How low can the lattice energy of rigid-ion KAlF₄ be, over all crystal structures?

Ions are modelled as classical hard spheres with central point charges: K⁺ of radius 1.4 Å, Al³⁺ of radius 0.55 Å and F⁻ of radius 1.35 Å. Two ions that don't overlap have the energy Z_i Z_j/r, with r in Å, so the unit is e²/(4πε₀ Å), about 14.4 eV. The radii only define a model, which needn't reproduce a real compound. Bound E₀, the infimum of the Ewald energy per formula unit over all periodic arrangements with the composition KAlF₄, at any density and with any cell.

Bounds are rounded outwards (lower ones down, upper ones up), and the separate crystals' energies up. Gaps come from the printed bounds, as does the final percentage saved, which is rounded up.

Onsager spreads each charge over its ion's surface. By Newton's theorem no pair energy changes, and the total with the self-energies Z²/(2R) is a nonnegative field energy. So E₀ ≥ −(1/1.4 + 9/0.55 + 4/1.35)/2 ≈ −(0.7143 + 16.3636 + 2.963)/2 ≥ −10.03. Shells of like sign may overlap, since that only lowers their repulsion. So the cations' shells can grow by δ if the anions' shrink by δ. The best δ solves 1/(1.4 + δ)² + 9/(0.55 + δ)² = 4/(1.35 − δ)², and δ = 0.6 gives E₀ ≥ −(1/2 + 9/1.15 + 4/0.75)/2 ≈ −(0.5 + 7.8261 + 5.3333)/2 ≥ −6.83.

The contact distances are K–K 2.8, K–Al 1.95, K–F 2.75, Al–Al 1.1, Al–F 1.9, F–F 2.7, and the radius ratios are 1.04 and 0.41. Each structure type (or its antitype) below has its free parameters tuned within a range and is shrunk until ions touch. Only the nearest shells are listed.
type | F around K | F around Al | touching, to 0.5% | volume (Å³) | E, at most
TlAlF₄ (c/a = 1.72) | 8 at 3.03, 8 at 3.80 | 6 at 1.91, 16 at 4.27 | Al–F, F–F | 96.1 | −5.290
zircon (c/a = 0.87) | 8 at 2.76, 4 at 5.06 | 4 at 1.90, 4 at 4.08 | K–F, Al–F | 124 | −4.865
The first is P4/mmm with a = 3.822 and c/a = 1.721, K at (1/2, 1/2, 1/2), Al at (0, 0, 0), F at (0, 1/2, 0) and (0, 0, 0.29). Separate crystals, KF (CsCl type, −0.6409) + AlF₃ (ReO₃ type, −4.6899), give −5.330, which is lower.
The TlAlF₄ type lies 1.54 above the better smearing bound. Overlapping shells account (from unrounded values) for 0.1% (K–K), and field energy for the rest.

More generally, replace each pair energy by a smooth h_ij(r) that is no larger beyond contact. If the matrix of Fourier transforms ĥ_ij(k) is positive semidefinite, the sum of h over all pairs and self-pairs is a sum of squares over k, so E₀ ≥ −[h_KK(0) + h_AlAl(0) + 4h_FF(0)]/2. A semidefinite program takes h_ij as a Gaussian-smoothed pair energy plus a polynomial in r² times a Gaussian, and interval arithmetic verifies it. Its dual is the relaxed optimum, a set of neighbour shells (uncertified, and counted only above 0.02 neighbours) that no crystal need have. Gaps are relative to the best lattice energy found.
method | F touching K | F touching Al | h_KK(0), h_AlAl(0), h_FF(0) | lower bound | gap | seconds (per Gaussian width)
ionic radii | – | – | 0.714, 16.364, 0.741 | −10.03 | 88% | –
shifted radii | – | – | 0.500, 7.826, 1.333 | −6.83 | 28% | –
degree 3 | 0 | 9.07 | 0.4771, 5.6383, 1.3862 | −5.831 | 9.4% | 2.0
degree 7 | 2.57 | 8.01 | 0.416, 5.720, 1.297 | −5.662 | 6.2% | 2.2
degree 15 | 2.45 | 7.95 | 0.4122, 5.7180, 1.2915 | −5.649 | 6.0% | 3.8
degree 23 | 2.45 | 7.95 | 0.412, 5.719, 1.291 | −5.648 | 6.0% | 7.3
So −5.648 ≤ E₀ ≤ −5.330.

nearest shells | relaxed optimum | TlAlF₄ type
K around K | 2.09 at 6.21, 4.09 at 7.45 | 4 at 3.82, 4 at 5.40
Al around K | 2.69 at 4.36, 2.2 at 6.56 | 8 at 4.26, 16 at 6.88
F around K | 2.45 at 2.75, 6.08 at 4.58 | 8 at 3.03, 8 at 3.80
Al around Al | 9.8 at 3.53, 3.96 at 4.32 | 4 at 3.82, 4 at 5.40
F around Al | 7.95 at 1.90, 27 at 3.73 | 6 at 1.91, 16 at 4.27
F around F | 12.2 at 2.70, 12 at 4.06 | 6 at 2.70, 0.5 at 2.76
Without the hard cores between like charges, the bound falls to −6.129, and the optimum has F–F pairs at 2.01.

So forming KAlF₄ from the separate crystals above can save at most 6.0% of their lattice energy.